The monomer–dimer gas on the square–hexagon–dodecagon lattice with two types of bond

The infinite square–hexagon–dodecagon lattice has sites A to L in each cell (r₁,r₂). With a bare letter meaning cell 0, the bonds of type 1 are the translates of A–B, A–L(0,−1), B–K(1,−1), C–D, C–E, D–F, E–H, F–I, G–J(−1,0), G–K, H–I and J–L; those of type 2 are the translates of A–C, B–D, E–G, F–J, H–K and I–L. Dimers cover bonds, no two sharing a site, with activity 2z on type 1 and z on type 2, where z = 1. Bound the pressure p = lim (ln Z)/N per site.

Bounds are rounded outwards (lower ones down, upper ones up). Gaps and percentages come from the printed numbers.

By Heilmann–Lieb the matching polynomial's roots are real, with squares x ≤ 4×4 = 16, as a path continues along bonds of total weight at most 4. So p is the mean of g(x) = ½ ln(1 + x), whose derivatives alternate in sign. By Godsil, ⟨xᵏ⟩ counts closed walks of length 2k on the tree of self-avoiding paths, each outward step weighted by its activity over z.

From any site, the paths of 1, 2, … steps weigh 5, 16, 52, 160, 500, and the closed walks of 2, 4, … steps 5, 5² + 2×2×3 + 4 = 41, 5³ + 2×5×16 + 2×2×3² + 4² + 52 = 389, then 3961 and 42045.
With three rings of 4 bonds per cell, of total weight 12, the mean first departs from that on the tree of all non-reversing paths at k = 4: 3969 − 8×12/12 = 3961.

For k = 0, 1, …, the moments mₖ = ⟨xᵏ⟩ begin 1, 5, 41, 389, 3961, 42045, 458577, 5097741. The means of (16 − x)xᵏ begin 11, 39, 267, 2263, 21331, 214143.

A Gauss, Radau or Lobatto rule replaces the spectrum by a few weighted nodes with the same moments up to order K, fixing none, one or both ends of x's range as nodes. The others are the roots of a polynomial that is orthogonal under the weight which vanishes at those ends. The rule integrates a Hermite interpolant of g, whose remainder has one sign, so rules with a node at 0 give lower bounds and the others upper bounds.
K = 1: Lobatto gives (11/16) g(0) + (5/16) g(16), so p ≥ 0.442.
   Gauss gives g(5), so p ≤ 0.896.
K = 2: Radau gives (16/41) g(0) + (25/41) g(41/5), so p ≥ 0.676.
   Radau gives (121/137) g(39/11) + (16/137) g(16) ≈ 0.66865 + 0.16544, so p ≤ 0.835.
K = 3: Lobatto gives (59/178) g(0) + 0.6223 g(89/13) + (11/238) g(16) ≈ 0 + 0.641 + 0.065, so p ≥ 0.706.
   Gauss, from the roots of 2x² − 23x + 33, gives 0.5921 g((23 − √265)/4) + 0.4079 g((23 + √265)/4) ≈ 0.292 + 0.486, so p ≤ 0.778.
K = 4: Radau, from the roots of 33x² − 482x + 1385, gives (328/1385) g(0) + 0.46665 g(3.932) + 0.29653 g(10.67) ≈ 0 + 0.372 + 0.364, so p ≥ 0.736.
   Radau, from the roots of 177x² − 1810x + 2121, gives 0.5318 g(1.350) + 0.45042 g(8.8759) + 0.01776 g(16) ≈ 0.2272 + 0.5158 + 0.0252, so p ≤ 0.769.
K = 5: Lobatto, from the roots of 2121x² − 28461x + 71776, gives 0.2141 g(0) + 0.4397 g(3.367) + 0.3395 g(10.05) + 0.006685 g(16) ≈ 0 + 0.324 + 0.408 + 0.009, so p ≥ 0.741.
   Gauss, from the roots of 41x³ − 728x² + 3206x − 2131, gives 0.40337 g(0.8053) + 0.36898 g(5.776) + 0.22765 g(11.175) ≈ 0.1191 + 0.3530 + 0.2845, so p ≤ 0.757.
K = 6: Radau, from the roots of 2131x³ − 44167x² + 259072x − 376376, gives 0.1671 g(0) + 0.34849 g(2.1740) + 0.29939 g(7.0844) + 0.18499 g(11.468) ≈ 0 + 0.20125 + 0.31285 + 0.23338, so p ≥ 0.7474.
   Radau, from the roots of 30733x³ − 511753x² + 2056048x − 1190600, gives 0.3737 g(0.6939) + 0.36115 g(5.1797) + 0.26277 g(10.778) + 0.002367 g(16) ≈ 0.0985 + 0.3289 + 0.3240 + 0.0034, so p ≤ 0.7548.

Gaps are relative to the last row's midpoint, p ≈ 0.751, and some odd K are skipped.
K | p ≥ | p ≤ | gap/p
6 | 0.7474 | 0.7548 | 0.99%
7 | 0.7485 | 0.7524 | 0.52%
8 | 0.7501 | 0.7520 | 0.25%
10 | 0.75080 | 0.75129 | 0.065%
12 | 0.75096 | 0.75110 | 0.019%
14 | 0.751008 | 0.751046 | 0.0051%
15 | 0.751014 | 0.751035 | 0.0028%
These rules and 15 exact moments took 0.2 s. The Mayer series begins 5/2 − 41/4 + 389/6 − 3961/8 ≈ −438.0, with growing terms. Over a range of z, K = 8 gives:
z | p ≥ | p ≤
1/4 | 0.353378 | 0.353396
1/2 | 0.53174 | 0.53200
1 | 0.7501 | 0.7520
2 | 1.0005 | 1.0081
4 | 1.273 | 1.295
10 | 1.655 | 1.708

The covered share of the sites is ρ = ⟨zx/(1 + zx)⟩. Its derivatives in x alternate too, and the rules without the top node are Padé approximants. These are the first few.
ρ ≤ 5z/(1 + 5z) ≤ 0.8334
ρ ≥ 25z/(5 + 41z) ≥ 0.5434
ρ ≤ (10z + 33z²)/(2 + 23z + 33z²) ≤ 0.7414
ρ ≥ (165z + 1057z²)/(33 + 482z + 1385z²) ≥ 0.6431
ρ ≤ (205z + 1959z² + 2131z³)/(41 + 728z + 3206z² + 2131z³) ≤ 0.7035
K = 15 gives 0.68519 ≤ ρ ≤ 0.68538. The Bethe approximation, which ignores rings, gives p ≈ 0.7496, and that lies 0.19% of p below the lower bound.